Three to six bosons of nucleon mass with a two-Yukawa force: energy bounds

N bosons of nucleon mass move in the three-dimensional continuum at zero total momentum, with H = Σpᵢ²/2m + Σv(rᵢⱼ) and
v(r) = 400 exp(−3.5r)/r − 272 exp(−1.6r)/r.
Energies are in MeV and lengths in fm, with ħ²/m = 41.47. N = 3 and 4 model the triton and ⁴He, whose spin and isospin allow a symmetric function of space; N = 5 and 6 are not nuclei. Bound the ground-state energy E for N = 3 to 6, and decide which clusters are stable.

Bounds and ranges are rounded outwards (lower ends down, upper ends up), with pair levels rounded down, and ⟨h⟩ and its terms up. Percentages come from the printed numbers, and those after ≤ are rounded up.

Pair bounds. E is at least the number of pairs times the lowest level of h = −a∇² + v. Dropping each pair's overall motion gives a = 41.47/(N − 1); the Hall–Post identity Σ(pᵢ − pⱼ)² = NΣpᵢ² − (Σpᵢ)² drops nothing and gives a = 82.94/N. From above, exp(−Σrᵢⱼ²/2Ns) gives each pair ⟨h⟩ = 3a/4s + ⟨v⟩. Percentages are gaps to the best upper bound, relative to its size.

N = 3. With a = 20.735, E ≥ 3 × (−13.28) = −39.84 (134%); with a ≈ 27.65, E ≥ 3 × (−6.60) = −19.80 (17%, 0.02 s). At s = 0.903, E ≤ 3 × (22.97 − 26.36) = −10.17; a function of Σrᵢⱼ² reaches −15.28.

N = 4. With a ≈ 13.82, E ≥ 6 × (−24.28) = −145.68 (100%); with a = 20.735, E ≥ 6 × (−13.28) = −79.68 (9.3%, 0.02 s). At s = 0.568, E ≤ 6 × (27.38 − 38.13) = −64.50; a function of Σrᵢⱼ² reaches −69.28.

N = 5. With a ≈ 10.37, E ≥ 10 × (−32.5) = −325.0 (81%); with a = 16.588, E ≥ 10 × (−19.2) = −192.0 (6.7%, 0.03 s). At s = 0.439, E ≤ 10 × (28.34 − 45.34) = −170.00; a function of Σrᵢⱼ² reaches −174.00.

N = 6. With a = 8.294, E ≥ 15 × (−38.7) = −580.5 (68%); with a ≈ 13.82, E ≥ 15 × (−24.3) = −364.5 (5.7%, 0.01 s). At s = 0.37, E ≤ 15 × (28.03 − 50.16) = −331.95; a function of Σrᵢⱼ² reaches −335.36.

Upper bounds from sums of K Gaussians exp(−Σcᵢⱼrᵢⱼ²), symmetrized as needed:
system | K | E ≤ | gap to the best lower bound | time
N = 3 | 1 | −10.21 | 56% | 0.01 s
N = 3 | 4 | −16.87 | 17% | 0.2 s
N = 3 | 12 | −16.99 | 17% | 0.4 s
N = 3 | 32 | −16.99 | 17% | 4.4 s
N = 4 | 1 | −64.53 | 21% | 0.02 s
N = 4 | 4 | −72.69 | 9.6% | 0.5 s
N = 4 | 10 | −72.86 | 9.4% | 2.8 s
N = 4 | 24 | −72.87 | 9.3% | 20 s
N = 5 | 1 | −170.0 | 12% | 0.05 s
N = 5 | 2 | −176.1 | 8.8% | 1.3 s
N = 5 | 6 | −179.9 | 6.7% | 7.2 s
N = 5 | 14 | −180.0 | 6.7% | 50 s
N = 6 | 1 | −332.2 | 9.4% | 0.4 s
N = 6 | 2 | −342.2 | 6.5% | 11 s
N = 6 | 4 | −344.6 | 5.8% | 43 s
N = 6 | 7 | −344.7 | 5.7% | 129 s
Temple's inequality is not used, as it needs ⟨H²⟩, which for this potential and these states was not available in closed form.

Uncertified moments, in h's lowest level / in the last trial state:
N | ⟨T⟩ | rms r | R: probability of r < R
3 | 61.56 / 63.18 | 2.088 / 1.927 | 0.66: 0.100 / 0.093; 1.5: 0.497 / 0.501; 3.9: 0.949 / 0.971
4 | 152.6 / 157.2 | 1.497 / 1.396 | 0.54: 0.097 / 0.091; 1.2: 0.526 / 0.526; 2.7: 0.950 / 0.975
5 | 274.4 / 278.4 | 1.249 / 1.188 | 0.49: 0.100 / 0.096; 1: 0.499 / 0.489; 2.2: 0.950 / 0.973
6 | 422.7 / 420.6 | 1.109 / 1.072 | 0.46: 0.102 / 0.099; 0.91: 0.501 / 0.485; 1.9: 0.948 / 0.967
Dividing ⟨h⟩'s excess by h's even-parity gap bounds the chance that a pair is outside that level: (−5.663 + 6.60)/6.60 ≤ 15% for N = 3, (−12.145 + 13.28)/13.28 ≤ 8.6% for N = 4, (−18.00 + 19.2)/19.2 ≤ 6.3% for N = 5 and (−22.98 + 24.3)/24.3 ≤ 5.5% for N = 6.

Results. Two particles have energy in [−0.62540, −0.62539] MeV. For N = 3, −19.80 ≤ E ≤ −16.99: it is 16.3 to 19.2 MeV below its lowest break-up threshold. For N = 4, −79.68 ≤ E ≤ −72.87: it is 53.0 to 62.7 MeV below its lowest break-up threshold. For N = 5, −192.0 ≤ E ≤ −180.0: it is 100 to 120 MeV below its lowest break-up threshold. For N = 6, −364.5 ≤ E ≤ −344.7: it is 152 to 185 MeV below its lowest break-up threshold.